Zero-point isotope shift between ²⁰Ne₂⁺ and ²⁰Ne²²Ne⁺

The ²Σ⁺ state of ²⁰Ne₂⁺, not rotating and with electron spin ignored, is modelled in cm⁻¹ on the whole line by

H = −11.4001 d²/dx² + V, V = 3393y² + 100y³ − 50y⁴ − 70y⁵, y = 1 − e⁻ˣ < 1.

Here x = 2.6(r − 1.839) for a bond length r in Å, and the reduced mass 9.99622 u gives the kinetic coefficient K = 11.4001. V was fitted to B3LYP/def2-TZVPP energies from 1.65 to 2.22 Å (rms error 0.5 cm⁻¹ about its unrounded minimum) and made to keep a single well outside that range; the rounded numbers define H.

For ²⁰Ne²²Ne⁺ (reduced mass 10.4722 u) V is the same and K = 10.8819. With E(K) the lowest eigenvalue, bound Δ = E(11.4001) − E(10.8819), and the rms spread of r in ²⁰Ne₂⁺. All claims are about this model, not about experiment.

Bounds, including derived ones and any figure marked "at least", are rounded outwards (lower ones down, upper ones up). Percentages of Δ come from the printed bounds, and ⟨V⟩ is the printed upper bound less the kinetic energy.

Sturm's theorem gives V ≥ 3322(y + 0.00132)² − 0.26, a Morse curve, so at each K used below

E(K) ≥ 1.00132√(3322K) − K/4 − 0.26.

This is 191.75 for ²⁰Ne₂⁺ and 187.40 for ²⁰Ne²²Ne⁺. The state exp(−px − be⁻ˣ) has kinetic energy Kp/2. For ²⁰Ne₂⁺, p = 16.72 and b = 17.2 give 95.30484 and ⟨V⟩ ≈ 98.48300, so E ≤ 193.78784, with energy variance 1.207. For ²⁰Ne²²Ne⁺, p = 17.12 and b = 17.6 give 93.14906 and ⟨V⟩ ≈ 96.24786, so E ≤ 189.39692, with energy variance 1.178. From V ≥ 3330(y + 0.003)² − 2, the next levels are at least 558.6 and 546.3. Temple's inequality subtracts 1.207/364.81 and 1.178/356.90, leaving the lower bounds 193.78452 and 189.39361.

Subtracting gives 2.3 ≤ Δ ≤ 6.4 with the Morse bound. But H is linear in K, so E(K) is concave, and the slope Δ/0.5182 lies between those of chords reaching a distance h further out on either side, to fictitious masses. Errors in E are then multiplied by 0.5182/h, while curvature costs more as h grows. With h = 2, the Morse formula gives E(13.4001) ≥ 207.65 and E(8.8819) ≥ 169.51, so

(207.65 − 193.78784)/2 ≤ Δ/0.5182 ≤ (189.39692 − 169.51)/2, or 3.5 ≤ Δ ≤ 5.2.

The table repeats this with three grades of bound on E, each also calculated at the fictitious masses. The last multiplies the trial state by a sextic in y (8 ms per mass), which gives [193.7866973, 193.7866975] and [189.3957141, 189.3957142] for the two real ones.

Δ from | Morse | Temple | Temple, 7 functions
subtraction | [2.3, 6.4] | [4.3876, 4.3943] | [4.3909831, 4.3909834]
h = 5 | [3.6, 5.4] | [3.9, 5.2] | [3.9, 5.2]
h = 2 | [3.5, 5.2] | [4.15, 4.68] | [4.15, 4.68]
h = 0.4 | [1.6, 7.1] | [4.29, 4.50] | [4.30, 4.49]
h = 0.1 | [−7, 15] | [4.31, 4.48] | [4.32, 4.46]
h = 0.02 | [−49, 57] | [4.24, 4.54] | [4.33, 4.45]

With the Morse bound, chords at h = 2 narrow the width from 93% of Δ to 39%. With Temple's, subtraction (0.15% of Δ) beats the best chords (3.9%, at h = 0.1). With 7 functions, subtraction (6.8×10⁻⁶% of Δ) beats the best chords (2.7%, at h = 0.02). The table's best ends give 4.3909831 ≤ Δ ≤ 4.3909834 cm⁻¹. The harmonic rule √3393·(√11.4001 − √10.8819) = 4.52196 is too high by at least 0.13; less the Morse term 0.5182/4 it is 4.39241, too high by at least 0.0014.

The slope dE/dK is ⟨−d²/dx²⟩. Chords to K = 11.4001 ± 0.01, with 11 functions, put it between 8.3713 and 8.3752, so Heisenberg's inequality gives Var x ≥ 1/(4·8.3752). In the other direction, the sum rule Σₙ(Eₙ − E₀)|x₀ₙ|² = 11.4001 gives Var x ≤ 11.4001/(E₁ − E₀). From V ≥ 3340(y + 0.004)² − 3, E₂ ≥ 905, and Lehmann's method with 10 functions proves E₁ − E₀ ≥ 370.937. Dividing by the scale 2.6 Å⁻¹, the rms spread of r in ²⁰Ne₂⁺ lies in [6.645, 6.743] pm. A grid solution has 6.693 pm, with 2.9% of the sum rule beyond n = 1 (both uncertified). The harmonic value 6.5478 pm is too low by at least 0.097 pm.

Gaps and ratios use the printed bounds unless stated. Intermediate decimals and uncertified values are each rounded from full precision.